Adding strictly correlated electrons to 7 sites of a triangular lattice

A finite lattice model has any number of electrons, at most one per site. Along two unit vectors at 60°, the sites are A (2,0), B (1,1), C (3,1), D (0,2), E (1,2), F (2,2), G (3,2):

    A
   B   C
  D E F G

The gate-screened pair energy 120(1/r − 1/√(r² + 36)) is rounded to w = 100, 50, 41, 27, 22 at squared distances r² = 1, 3, 4, 7, 9. For 0 ≤ x ≤ 0.8 the mean occupations are ρ = A 0.2 + x, B 0.7, C 0.6, D 0.1 + x, E 0.9, F 0.9, G x. A plan is a mixture of configurations (lists of occupied sites) with these means, and V(x) is the least mean repulsion of any plan.

The pair energies are
    B  C   D   E   F   G
A 100 50  41  50  41  27
B     41 100 100  50  27
C         27  50 100 100
D            100  41  22
E                100  41
F                    100

Lower bounds. For a potential u on the sites, let c be the least of repulsion minus summed u over the 128 configurations. Averaging over a plan gives V(x) ≥ c + Σ u_i ρ_i(x), a line of slope u_A + u_D + u_G. Each u below is optimal at the stated x, and a configuration that attains c is in brackets.
1. At x = 0, u = (132, 191, 191, 168, 250, 250, 163) has c = 300 − 741 = −441 (ACDF) and Σuρ = 741.5 + 463x, so V ≥ 300.5 + 463x.
2. At x = 0.8, u = (277, 386, 336, 304, 409, 400, 290) has c = 876 − 2002 = −1126 (ABCDEG) and Σuρ = 1285.7 + 871x, so V ≥ 159.7 + 871x.
3. Lines 1 and 2 cross at x ≈ 0.35, where u = (227, 331, 227, 263, 345, 286, 190) has c = 608 − 1356 = −748 (ABDEG) and Σuρ = 1007.5 + 680x, so V ≥ 259.5 + 680x.
4. Lines 1 and 3 cross at x ≈ 0.19, where u = (187, 246, 191, 182, 264, 255, 163) has c = 345 − 860 = −515 (ABEG) and Σuρ = 809.5 + 532x, so V ≥ 294.5 + 532x.
5. Lines 2 and 3 cross at x ≈ 0.52, where u = (237, 346, 296, 268, 355, 355, 254) has c = 591 − 1502 = −911 (ABCDF) and Σuρ = 1133 + 759x, so V ≥ 222 + 759x.
6. Lines 1 and 4 cross at x ≈ 0.09, where u = (141, 200, 191, 177, 259, 250, 163) has c = 300 − 759 = −459 (ACDF) and Σuρ = 758.6 + 481x, so V ≥ 299.6 + 481x.
7. Lines 3 and 4 cross at x ≈ 0.24, where u = (218, 277, 218, 209, 291, 286, 190) has c = 549 − 1180 = −631 (ABDFG) and Σuρ = 908.5 + 617x, so V ≥ 277.5 + 617x.
8. Lines 3 and 5 cross at x ≈ 0.47, where u = (232, 341, 232, 268, 355, 296, 195) has c = 608 − 1391 = −783 (ABDEG) and Σuρ = 1037 + 695x, so V ≥ 254 + 695x.
9. Lines 2 and 5 cross at x ≈ 0.56, where u = (268, 377, 318, 304, 391, 382, 281) has c = 876 − 1939 = −1063 (ABCDEG) and Σuρ = 1234.4 + 853x, so V ≥ 171.4 + 853x.
10. Lines 3 and 7 cross at x ≈ 0.29, where u = (227, 286, 227, 218, 300, 286, 190) has c = 549 − 1207 = −658 (ABDFG) and Σuρ = 931 + 635x, so V ≥ 273 + 635x.
11. Lines 3 and 8 cross at x ≈ 0.37, where u = (232, 336, 232, 263, 350, 291, 195) has c = 608 − 1376 = −768 (ABDEG) and Σuρ = 1024 + 690x, so V ≥ 256 + 690x.
12. Lines 5 and 9 cross at x ≈ 0.54, where u = (259, 368, 318, 290, 377, 377, 276) has c = 867 − 1888 = −1021 (ABCDFG) and Σuρ = 1207.8 + 825x, so V ≥ 186.8 + 825x.
13. Lines 2 and 9 cross at x = 0.65, where u = (268, 377, 327, 304, 400, 391, 290) has c = 876 − 1966 = −1090 (ABCDEG) and Σuρ = 1256 + 862x, so V ≥ 166 + 862x.

Upper bounds. At both ends, and wherever the highest line changes, a plan attains it:
x = 0: 0.3 BCEF + 0.2 AEF + 0.2 BEF + 0.1 BCDF + 0.1 BCE + 0.1 CEF costs 0.3·441 + 0.2·191 + 0.2·250 + 0.1·359 + 0.1·191 + 0.1·250 = 300.5.
Lines 1 and 6, x = 0.9/18 = 0.05: 0.4 BCEF + 0.2 AEF + 0.15 BEF + 0.1 BCE + 0.05 ADFG + 0.05 BCDF + 0.05 CDEF costs 0.4·441 + 0.2·191 + 0.15·250 + 0.1·191 + 0.05·272 + 0.05·359 + 0.05·418 = 323.65.
Lines 6 and 4, x = 5.1/51 = 0.1: 0.5 BCEF + 0.2 AEF + 0.1 ADEG + 0.1 BCDF + 0.1 BEF costs 0.5·441 + 0.2·191 + 0.1·281 + 0.1·359 + 0.1·250 = 347.7.
Lines 4 and 7, x = 17/85 = 0.2: 0.6 BCEF + 0.2 ADEF + 0.1 ABEG + 0.1 ADFG costs 0.6·441 + 0.2·373 + 0.1·345 + 0.1·272 = 400.9.
Lines 7 and 10, x = 4.5/18 = 0.25: 0.5 BCEF + 0.15 ADEFG + 0.1 ABEG + 0.1 ADEF + 0.05 ABEF + 0.05 ACDF + 0.05 BCDF costs 0.5·441 + 0.15·563 + 0.1·345 + 0.1·373 + 0.05·441 + 0.05·300 + 0.05·359 = 431.75.
Lines 10 and 3, x = 13.5/45 = 0.3: 0.4 BCEF + 0.2 ADEFG + 0.1 ABEF + 0.1 ABEG + 0.1 ACDEF + 0.1 BCDF costs 0.4·441 + 0.2·563 + 0.1·441 + 0.1·345 + 0.1·600 + 0.1·359 = 463.5.
Lines 3 and 11, x = 3.5/10 = 0.35: 0.4 BCEF + 0.15 ACDEF + 0.15 ADEFG + 0.1 ABDFG + 0.1 ABEF + 0.05 ABEG + 0.05 BCDEG costs 0.4·441 + 0.15·600 + 0.15·563 + 0.1·549 + 0.1·441 + 0.05·345 + 0.05·608 = 497.5.
Lines 11 and 8, x = 2/5 = 0.4: 0.3 BCEF + 0.2 ACDEF + 0.1 ABDFG + 0.1 ABEF + 0.1 ABEFG + 0.1 ADEFG + 0.1 BCDEG costs 0.3·441 + 0.2·600 + 0.1·549 + 0.1·441 + 0.1·636 + 0.1·563 + 0.1·608 = 532.
Lines 8 and 5, x = 32/64 = 0.5: 0.3 ABEFG + 0.3 ACDEF + 0.1 ABDFG + 0.1 BCDEF + 0.1 BCDEG + 0.1 BCEF costs 0.3·636 + 0.3·600 + 0.1·549 + 0.1·709 + 0.1·608 + 0.1·441 = 601.5.
Lines 5 and 12, x = 35.2/66 = 8/15: 11/30 ABEFG + 0.3 ACDEF + 2/15 BCDEF + 0.1 BCDEG + 1/30 ABCDF + 1/30 ABDFG + 1/30 BCDFG costs (11/30)·636 + 0.3·600 + (2/15)·709 + 0.1·608 + (1/30)·591 + (1/30)·549 + (1/30)·608 = 626.8.
Lines 12 and 9, x = 15.4/28 = 0.55: 0.35 ABEFG + 0.3 ACDEF + 0.15 BCDEF + 0.1 BCDEG + 0.05 ABCDFG + 0.05 ABDFG costs 0.35·636 + 0.3·600 + 0.15·709 + 0.1·608 + 0.05·867 + 0.05·549 = 640.55.
Lines 9 and 13, x = 5.4/9 = 0.6: 0.3 ABEFG + 0.3 ACDEF + 0.1 ABCDFG + 0.1 ABDEFG + 0.1 BCDEF + 0.1 BCDEG costs 0.3·636 + 0.3·600 + 0.1·867 + 0.1·940 + 0.1·709 + 0.1·608 = 683.2.
Lines 13 and 2, x = 6.3/9 = 0.7: 0.3 ACDEF + 0.2 ABDEFG + 0.2 ABEFG + 0.1 ABCDEG + 0.1 ABCDFG + 0.1 BCDEFG costs 0.3·600 + 0.2·940 + 0.2·636 + 0.1·876 + 0.1·867 + 0.1·999 = 769.4.
x = 0.8: 0.4 ABDEFG + 0.2 ACDEFG + 0.1 ABCDEG + 0.1 ABCDFG + 0.1 ABCEF + 0.1 ACDEF costs 0.4·940 + 0.2·890 + 0.1·876 + 0.1·867 + 0.1·682 + 0.1·600 = 856.5.
Mixing neighbouring plans attains it in between, so V is exact throughout. Its greatest sag below its end-to-end chord is 46.5, and relative to that the largest gap was 73% with 2 lines, 15% with 3, 8.1% with 4, 6.7% with 5 or 6, 3.6% with 7 or 8, 1.4% with 9 and 0.97% with 10 to 12.

At a kink two potentials are optimal, so their difference stops a combination of counts n from fluctuating:
x | slope | in every optimal plan
0.05 | 463 → 481 | n(ABDE) = 2
0.1 | 481 → 532 | 46n(AB) + 5n(DEF) = 56
0.2 | 532 → 617 | 31n(ABF) + 27n(CDEG) = 116
0.25 | 617 → 635 | n(ABCDE) = 3
0.3 | 635 → 680 | n(BDE) = 2
0.35 | 680 → 690 | n(ABCEFG) = 4
0.4 | 690 → 695 | n(BDEF) = 3
0.5 | 695 → 759 | 64n(C) + 59n(FG) + 5n(AB) = 128, and also n(ABC) = 2
8/15 | 759 → 825 | n(ABCDEFG) = 5
0.55 | 825 → 853 | 14n(DE) + 9n(AB) + 5n(FG) = 42, and also n(ABDE) = 3
0.6 | 853 → 862 | n(CEFG) = 3
0.7 | 862 → 871 | n(ABCEF) = 4
For any bias b between 532 and 617, V(x) − bx is least at x = 0.2. Of the slope's overall rise of 408, the kinks where the total number is sharp carry 85 at x = 0.2 (four electrons) and 66 at x = 8/15 (five electrons).